A sum of squares for the transverse-field Ising model on a hexagon

Each site has a spin ½ with Pauli matrices X, Y, Z, and a string is a product of these. Enclose the lowest eigenvalue E₀ of
  (a) H = −Z₁Z₂ − Z₁Z₆ − Z₂Z₃ − Z₃Z₄ − Z₄Z₅ − Z₅Z₆ − X₁ − X₂ − X₃ − X₄ − X₅ − X₆
  (b) H = −2Z₁Z₂ + Z₁Z₆ + Z₂Z₃ + Z₃Z₄ − 2Z₄Z₅ + Z₅Z₆ − X₁ − 2X₂ − 5X₃ − X₄ − 2X₅ − 5X₆

Bounds are rounded outwards (lower ones down, upper ones up). Unless stated otherwise, percentages come from the rounded numbers as printed.

(a) Giving each term its own lowest eigenvalue, E₀ ≥ −12. The aim is to write the energy as a constant plus squares A†A, whose means cannot be negative. H is unchanged by the site permutations (1 2 3 4 5 6) and (1 3)(4 6). Average the ground state over the group that these generate, and write ≃ between operators that then have equal means. Then H ≃ −6Z₁Z₂ − 6X₁. In A†A, two strings with real coefficients leave a cross term only if they commute, and a relative factor i reverses that. Take
  A₁ = 4Z₁Z₆ + 2iY₅Z₆ − 3iZ₁Y₆ − 3Z₁Z₅
    A₁†A₁ = 38 − 24X₆ − 24Z₅Z₆ − 12Z₁X₅Z₆ ≃ 38 − 24X₁ − 24Z₁Z₂ − 12Z₁Z₂X₃
  A₂ = 6 − 8X₃ − 4iZ₂Y₃ − 2iY₃Z₄ − 2Z₁Z₃ + Z₃Z₅
    A₂†A₂ = 125 − 96X₃ − 24Z₁Z₃ + 12Z₃Z₅ − 64Z₂Z₃ − 32Z₃Z₄ + 16Z₂Z₄ + 16Z₁Z₂X₃ − 8Z₂X₃Z₅ + 8Z₁X₃Z₄ − 4X₃Z₄Z₅ − 4Z₁Z₅ ≃ 125 − 96X₁ − 96Z₁Z₂ + 12Z₁Z₂X₃
Let W = A₁†A₁ + A₂†A₂, and compare it with the energy term by term:
operator | coefficient in W | in 20H
Z₁Z₂ | −24 − 96 = −120 | −120
X₁ | −24 − 96 = −120 | −120
Z₁Z₂X₃ | −12 + 12 = 0 | 0
1 | 38 + 125 = 163 | 0
So 20H ≃ W − 163. As ⟨W⟩ ≥ 0, E₀ ≥ −8.15.

For an upper bound, take these blocks side by side (unnormalized, with Z = 1 on ↑):
  |↑↑⟩ + 2|↑↓⟩ + 2|↓↑⟩ + 7|↓↓⟩ on sites 1 and 6, with ⟨X₁⟩ = ⟨X₆⟩ = 16/29, ⟨Z₁⟩ = ⟨Z₆⟩ = −24/29, ⟨Z₁Z₆⟩ = 21/29
  |↑↑⟩ + 2|↑↓⟩ + 2|↓↑⟩ + 7|↓↓⟩ on sites 2 and 3, with ⟨X₂⟩ = ⟨X₃⟩ = 16/29, ⟨Z₂⟩ = ⟨Z₃⟩ = −24/29, ⟨Z₂Z₃⟩ = 21/29
  |↑↑⟩ + 2|↑↓⟩ + 2|↓↑⟩ + 7|↓↓⟩ on sites 4 and 5, with ⟨X₄⟩ = ⟨X₅⟩ = 16/29, ⟨Z₄⟩ = ⟨Z₅⟩ = −24/29, ⟨Z₄Z₅⟩ = 21/29
A term's mean is the product of its parts' means in the blocks. This gives ⟨H⟩ = −(−24/29)·(−24/29) − 21/29 − 21/29 − (−24/29)·(−24/29) − 21/29 − (−24/29)·(−24/29) − 16/29 − 16/29 − 16/29 − 16/29 − 16/29 − 16/29 = −6339/841 ≤ −7.5374.

Hence −8.15 ≤ E₀ ≤ −7.5374, a gap of 8.1% of the trial energy's depth below the spectrum's mean (at 0). Numerically (uncertified) E₀ ≈ −7.7274, so the lower bound has 69% of the slack. Of the unrounded lower bound's slack in the ground state, in shares rounded to add up, the squares in turn hold 33%, 67%.

(b) Term by term, E₀ ≥ −24. H is unchanged by the site permutation (1 4)(2 5)(3 6). Average the ground state over the group that this generates, and write ≃ between operators that then have equal means. Then H ≃ −4Z₁Z₂ + 2Z₁Z₆ + 2Z₂Z₃ − 2X₁ − 4X₂ − 10X₃. Take
  A₁ = 5 − 4Z₄Z₅ − 4X₅ + iY₄Z₅
    A₁†A₁ = 58 − 40Z₄Z₅ − 40X₅ − 8X₄ − 8Y₄Y₅ ≃ 58 − 40Z₁Z₂ − 40X₂ − 8X₁ − 8Y₁Y₂
  A₂ = 3 − 3X₄ − 2iZ₄Y₅ − Z₂Z₄
    A₂†A₂ = 23 − 18X₄ − 6Z₂Z₄ + 12Y₄Y₅ ≃ 23 − 18X₁ − 6Z₁Z₅ + 12Y₁Y₂
  A₃ = 5 + Z₂Z₃ + Z₃Z₄ − 5X₃
    A₃² = 52 + 10Z₂Z₃ + 10Z₃Z₄ − 50X₃ + 2Z₂Z₄ ≃ 52 + 10Z₂Z₃ + 10Z₁Z₆ − 50X₃ + 2Z₁Z₅
Let W = 3A₁†A₁ + 2A₂†A₂ + 6A₃²:
operator | in W | in 30H
Z₁Z₂ | 3·(−40) = −120 | −120
Z₁Z₆ | 6·10 = 60 | 60
Z₂Z₃ | 6·10 = 60 | 60
X₁ | 3·(−8) + 2·(−18) = −60 | −60
X₂ | 3·(−40) = −120 | −120
X₃ | 6·(−50) = −300 | −300
Y₁Y₂ | 3·(−8) + 2·12 = 0 | 0
Z₁Z₅ | 2·(−6) + 6·2 = 0 | 0
1 | 3·58 + 2·23 + 6·52 = 532 | 0
So 30H ≃ W − 532. Thus E₀ ≥ −266/15 ≥ −17.7334.

For an upper bound, take these blocks side by side:
  5|↑↑↑⟩ + 6|↑↑↓⟩ + 3|↑↓↑⟩ + 3|↑↓↓⟩ + 3|↓↑↑⟩ + 3|↓↑↓⟩ + 6|↓↓↑⟩ + 5|↓↓↓⟩ on sites 1, 2 and 3, with ⟨X₁⟩ = ⟨X₂⟩ = 66/79, ⟨Z₁⟩ = ⟨Z₃⟩ = 0, ⟨X₃⟩ = 78/79, ⟨Z₁Z₂⟩ = 43/79, ⟨Z₂Z₃⟩ = −11/79
  5|↑↑↑⟩ + 6|↑↑↓⟩ + 3|↑↓↑⟩ + 3|↑↓↓⟩ + 3|↓↑↑⟩ + 3|↓↑↓⟩ + 6|↓↓↑⟩ + 5|↓↓↓⟩ on sites 4, 5 and 6, with ⟨X₄⟩ = ⟨X₅⟩ = 66/79, ⟨Z₄⟩ = ⟨Z₆⟩ = 0, ⟨X₆⟩ = 78/79, ⟨Z₄Z₅⟩ = 43/79, ⟨Z₅Z₆⟩ = −11/79
This gives ⟨H⟩ = −2·(43/79) − 11/79 − 2·(43/79) − 11/79 − 66/79 − 2·(66/79) − 5·(78/79) − 66/79 − 2·(66/79) − 5·(78/79) = −1370/79 ≤ −17.3417.

Hence −17.7334 ≤ E₀ ≤ −17.3417, a gap of 2.3% of the trial energy's depth below the spectrum's mean (at 0). Numerically E₀ ≈ −17.5601, so the upper bound has 56% of the slack. The squares hold 34%, 47%, 19%.